⁴⁸Cr in the f7/2–p3/2 shell model with a surface delta force, spin 2

⁴⁸Cr is modelled as four protons and four neutrons outside an inert ⁴⁰Ca core, in the finite basis of the orbits 0f7/2 and 1p3/2 at ε = 0 and 2.1 MeV. They interact only through the surface delta force −4πA δ(Ω₁₂), with all radial integrals set to 1 and A = 0.8 MeV for pairs of isospin 0 and 0.5 MeV for isospin 1. Bound E, the lowest of the 1,772 levels with spin I = 2.

Bounds are rounded outwards (lower ones down, upper ones up). Gaps come from the printed numbers, and each set of other percentages is rounded to sum to 100%, counting any unlisted rest.

Diagonal elements of the interaction V, in MeV:
f7/2–f7/2, J = 0…7: −2.00, −1.68, −0.48, −0.79, −0.23, −0.75, −0.12, −1.31
f7/2–p3/2, J = 2…5: −1.10, −1.22, −0.10, −2.13 (T = 0) and −1.03, 0, −0.32, 0 (T = 1)
p3/2–p3/2, J = 0…3: −1.00, −0.96, −0.20, −0.96
Between J = 0 pairs in f7/2, p3/2, V ≈ [−2.00, −1.41; −1.41, −1.00].

Average over all determinants of protons (f7/2)⁴, neutrons (f7/2)⁴. Pair counts times means of the unrounded V, isospin 0 then 1, are 9·(−1.0667) + 19·(−0.2857) for f7/2–f7/2. With Σε = 0, this centroid, taken without regard to spin, is −15.03.

H is the sum over 28 pairs of V + (ε₁ + ε₂)/7, whose lowest eigenvalues, with their (J, T), are at least −2.825 (0, 1), −2.658 (5, 0), −2.629 (3, 0) and −2.432 (1, 0). So E ≥ 28·(−2.825) ≥ −79.10. By Yang's bound one pair state holds at most 8·18/(2·24) = 3 pairs, so filling the multiplets gives E ≥ 9·(−2.825) + 19·(−2.658) ≥ −75.93.

Minimizing ⟨H⟩ over two-body density matrices that obey necessary conditions gives a lower bound. Coupled to good angular momentum, the matrix has 30 entries, with ⟨I²⟩ = 6 (which fixes the spin only on average). D, Q and G require ⟨O†O⟩ ≥ 0 for O = aa, a†a† and a†a, and T1 and T2 require ⟨O†O + OO†⟩ ≥ 0 for a†a†a† and a†a†a, in blocks labelled by the rank and isospin of O. Where a row's optimum clearly violates a block not yet imposed, one is named.
conditions | blocks, largest size | E ≥ | gap | violated eigenvalue | time
D | 12, 3 | −75.89 | 374% | G(1, 0): −1.2 | 20 ms
DQ | 24, 3 | −75.89 | 374% | G(1, 0): −1.2 | 30 ms
DG | 28, 4 | −35.71 | 61% | T2(1/2, 1/2): −0.16 | 50 ms
DQG | 40, 4 | −35.71 | 61% | T2(1/2, 1/2): −0.16 | 60 ms
+T1 | 58, 12 | −35.67 | 61% | T2(1/2, 1/2): −0.16 | 0.1 s
+T2 | 79, 34 | −29.93 | 16% | – | 0.4 s
From above, diagonalization (18,436 states, 0.8 s) gives −27.88. So −29.93 ≤ E ≤ −27.88 MeV, with the lower bound from the +T2 row, whose own certificate isn't printed. Gaps to that upper bound are shares of 12.85 MeV, the trial state's gain below the centroid.

In the trial state, the DQG certificate's squares make up its gap of 7.83 MeV (G 65%, D 35%). Of its 16 G blocks, these matter most. Listed, from unrounded values, are the lowest eigenvalue at the DQ optimum, the MeV lost if the block is dropped, its squares' value in the trial state, and the main transitions in its leading square.
block | eigenvalue | loss | value | transitions
(0, 1) | −1.02 | 7.8 | <0.001 | 67% f7/2→f7/2, 33% p3/2→p3/2
(3, 1) | −0.74 | 1.4 | 2.10 | 44% p3/2→p3/2, 29% f7/2→f7/2, 18% p3/2→f7/2
(5, 0) | −0.38 | 0.92 | 0.94 | 50% p3/2→f7/2, 31% f7/2→p3/2, 19% f7/2→f7/2
(3, 0) | −0.99 | 0.85 | 0.63 | 80% f7/2→f7/2, 12% p3/2→f7/2, 7% f7/2→p3/2
(2, 1) | −0.74 | 0.35 | 0.79 | 52% p3/2→f7/2, 25% f7/2→f7/2, 16% p3/2→p3/2
(1, 0) | −1.21 | 0.33 | 0.30 | 77% f7/2→f7/2, 23% p3/2→p3/2
(5, 1) | −0.20 | 0.067 | 0.34 | 45% p3/2→f7/2, 29% f7/2→f7/2, 26% f7/2→p3/2

The orbits' occupations (uncertified), and the number of pairs in the fullest J = 0 isotriplet:
optimum | f7/2 | p3/2 | pairs
DQ | 5.39 | 2.61 | 8.86
DQG | 5.92 | 2.08 | 3.23
+T1 | 5.86 | 2.14 | 3.22
+T2 | 6.50 | 1.50 | 2.09
diagonalization | 6.24 | 1.76 | 1.58

The lowest level of each of these spins, with the same H, has these two lower bounds and upper bound:
I | DQG | +T2 | E ≤
0 | −35.84 | −29.28 | −28.40
2 | −35.71 | −29.93 | −27.88
4 | −35.33 | −29.34 | −26.86
6 | −34.61 | −28.36 | −25.41
8 | −33.56 | −26.97 | −23.62
10 | −32.16 | −25.18 | −21.63
These figures can't order I = 2 or 4 against I = 0. Above the I = 0 level, I = 6 lies at 0.04 to 3.87, I = 8 lies at 1.43 to 5.66 and I = 10 lies at 3.22 to 7.65 MeV.